Bottom of the lowest band, from local energies, in a tetragonal lattice with space group P4̄b2

A particle in the infinite continuum has H = −∇² + V, where

V = −0.6 C₁ − 0.2 C₂ − 0.2 C₃
C₁ = cos z
C₂ = sin 2x sin y − sin x sin 2y
C₃ = cos 2x sin z − cos 2y sin z

The coordinates are the phases bᵢ·r of the cell's reciprocal basis, so ∇² = ∂x² + ∂y² + 1.5∂z², with energies in units of ħ²b₁²/2m. Reciprocal vectors G = (h, j, l) have integer entries, and |G|² = h² + j² + 1.5l². Bound the least energy E₀, which is measured from V's mean.

Bounds are rounded outwards (lower ones down, upper ones up). Percentages come from the printed numbers.

Term by term V ≥ −(0.6×1 + 0.2×2 + 0.2×2) = −1.4, and subdividing the cell proves V ≥ v = −0.908. To improve on E₀ ≥ −0.908, write H = (∇ + ∇S)†·(∇ + ∇S) + ε, with S real and periodic. Here ε = V + ∇²S − |∇S|² is the local energy of exp(−S). The first term is nonnegative and annihilates exp(−S), so min ε ≤ E₀ ≤ max ε (Barta).

Build S from C₁, C₂ and C₃. Each symmetrized wave C below has −∇²C = tC, so its coefficient in ∇Cᵢ·∇Cⱼ is that in CᵢCⱼ times (tᵢ + tⱼ − t)/2.

wave | t | size at most
C₁ | 1.5 | 1
C₂ | 5 | 2
C₃ | 5.5 | 2
C₄ = cos x cos y | 2 | 1
C₅ = cos 2x + cos 2y | 4 | 2
C₆ = cos 2z | 6 | 1
C₇ = sin 2x sin y cos z − sin x sin 2y cos z | 6.5 | 2
C₈ = sin 2x sin y sin z + sin x sin 2y sin z | 6.5 | 2
C₉ = cos 2x cos 2y | 8 | 1
C₁₀ = cos 3x cos y + cos x cos 3y | 10 | 2
C₁₁ = cos 2x sin 2z − cos 2y sin 2z | 10 | 2
C₁₂ = cos 2x cos 2y cos 2z | 14 | 1
C₁₃ = sin 3x sin 2y sin z + sin 2x sin 3y sin z | 14.5 | 2
C₁₄ = cos 4x + cos 4y | 16 | 2
C₁₅ = cos 3x cos 3y | 18 | 1
C₁₆ = sin 4x sin y sin z + sin x sin 4y sin z | 18.5 | 2
C₁₇ = cos 4x cos 2y + cos 2x cos 4y | 20 | 2
C₁₈ = cos 4x cos 2z + cos 4y cos 2z | 22 | 2

C₁² = 1/2 + (1/2) C₆, so |∇C₁|² = 3/4 − (3/4) C₆
C₁C₂ = C₇, so ∇C₁·∇C₂ = 0
C₁C₃ = (1/2) C₁₁, so ∇C₁·∇C₃ = −(3/4) C₁₁
C₂² = 1/2 − (1/2) C₄ − (1/4) C₅ + (1/2) C₁₀ − (1/4) C₁₄ − (1/2) C₁₅ + (1/4) C₁₇, so |∇C₂|² = 5/2 − 2 C₄ − (3/4) C₅ + (3/4) C₁₄ + 2 C₁₅ − (5/4) C₁₇
C₂C₃ = (1/2) C₈ − (1/2) C₁₃ + (1/2) C₁₆, so ∇C₂·∇C₃ = C₈ + C₁₃ − 2 C₁₆
C₃² = 1/2 − (1/2) C₆ − C₉ + C₁₂ + (1/4) C₁₄ − (1/4) C₁₈, so |∇C₃|² = 11/4 − (5/4) C₆ − (3/2) C₉ − (3/2) C₁₂ − (5/8) C₁₄ + (11/8) C₁₈

For S = s₁C₁ + s₂C₂ + s₃C₃, ε has mean −0.75 s₁² − 2.5 s₂² − 2.75 s₃², and its terms include C₁ times −0.6 − 1.5 s₁, C₂ times −0.2 − 5 s₂ and C₃ times −0.2 − 5.5 s₃.

The coefficients −0.4, −0.04 and −2/55 would make ∇²S cancel V. Tuned for a term-by-term estimate, S = −0.4 C₁ − 0.04 C₂ − 0.036 C₃ gives
ε = −0.127564 − 0.002 C₃ + 0.0032 C₄ + 0.0012 C₅ + 0.12162 C₆ − 0.00288 C₈ + 0.001944 C₉ + 0.0216 C₁₁ + 0.001944 C₁₂ − 0.00288 C₁₃ − 0.00039 C₁₄ − 0.0032 C₁₅ + 0.00576 C₁₆ + 0.002 C₁₇ − 0.001782 C₁₈.
The waves add up to at most 0.2129 in size, so E₀ ≥ −0.341.

Tuned for the true minimum, S = −0.3 C₁ − 0.039 C₂ − 0.033 C₃ gives
ε = −0.07429725 − 0.15 C₁ − 0.005 C₂ − 0.0185 C₃ + 0.003042 C₄ + 0.00114075 C₅ + 0.06886125 C₆ − 0.002574 C₈ + 0.0016335 C₉ + 0.01485 C₁₁ + 0.0016335 C₁₂ − 0.002574 C₁₃ − 0.000460125 C₁₄ − 0.003042 C₁₅ + 0.005148 C₁₆ + 0.00190125 C₁₇ − 0.001497375 C₁₈.
Subdivision proves −0.199 ≤ ε ≤ 0.16 everywhere.

Since min ε is concave in S, it can be maximized numerically, and then proved by subdivision. The listed waves join S in order of their terms' sizes in the last ε above. The shortfall is measured from the upper end of −0.120023 ≤ E₀ ≤ −0.120022, which Ritz's method and a Schur complement give in 501 fully symmetric functions (the ground state is positive, so it has that symmetry).

waves in S | rounded coefficients of C₁, C₂, C₃ | E₀ ≥ | relative shortfall | time
C₁, C₂ and C₃ | −0.31, −0.040, −0.034 | −0.1978 | 65% | 0.1 s
+ C₆, C₁₁ | −0.37, −0.040, −0.035 | −0.1469 | 22% | 0.2 s
+ C₈, C₁₃, C₁₆ | −0.37, −0.040, −0.036 | −0.1415 | 18% | 0.4 s
+ C₄, C₅, C₁₅, C₁₇, C₁₈ | −0.37, −0.040, −0.036 | −0.1364 | 14% | 2.6 s
+ C₇, C₉, C₁₀, C₁₂, C₁₄ | −0.37, −0.040, −0.036 | −0.1339 | 12% | 0.9 s
+ 18 more from the previous row's ε | −0.38, −0.040, −0.036 | −0.12071 | 0.57% | 1.6 s

Add one wave to C₁, C₂ and C₃ and optimize again, for six of the 15 others. C₆ with a rounded coefficient of 0.012 gives E₀ ≥ −0.1622 (removing 46% of the shortfall) and C₁₆ with 0.00031 gives −0.1932 (5.9%). C₈, C₁₁, C₁₃ and C₁₇ each remove little or nothing.

Second-order perturbation theory gives −0.6²×(1/2)/1.5 − 0.2²×(1/2)/5 − 0.2²×(1/2)/5.5 ≈ −0.1276, which is provably too low, by about 6.3% of |E₀|.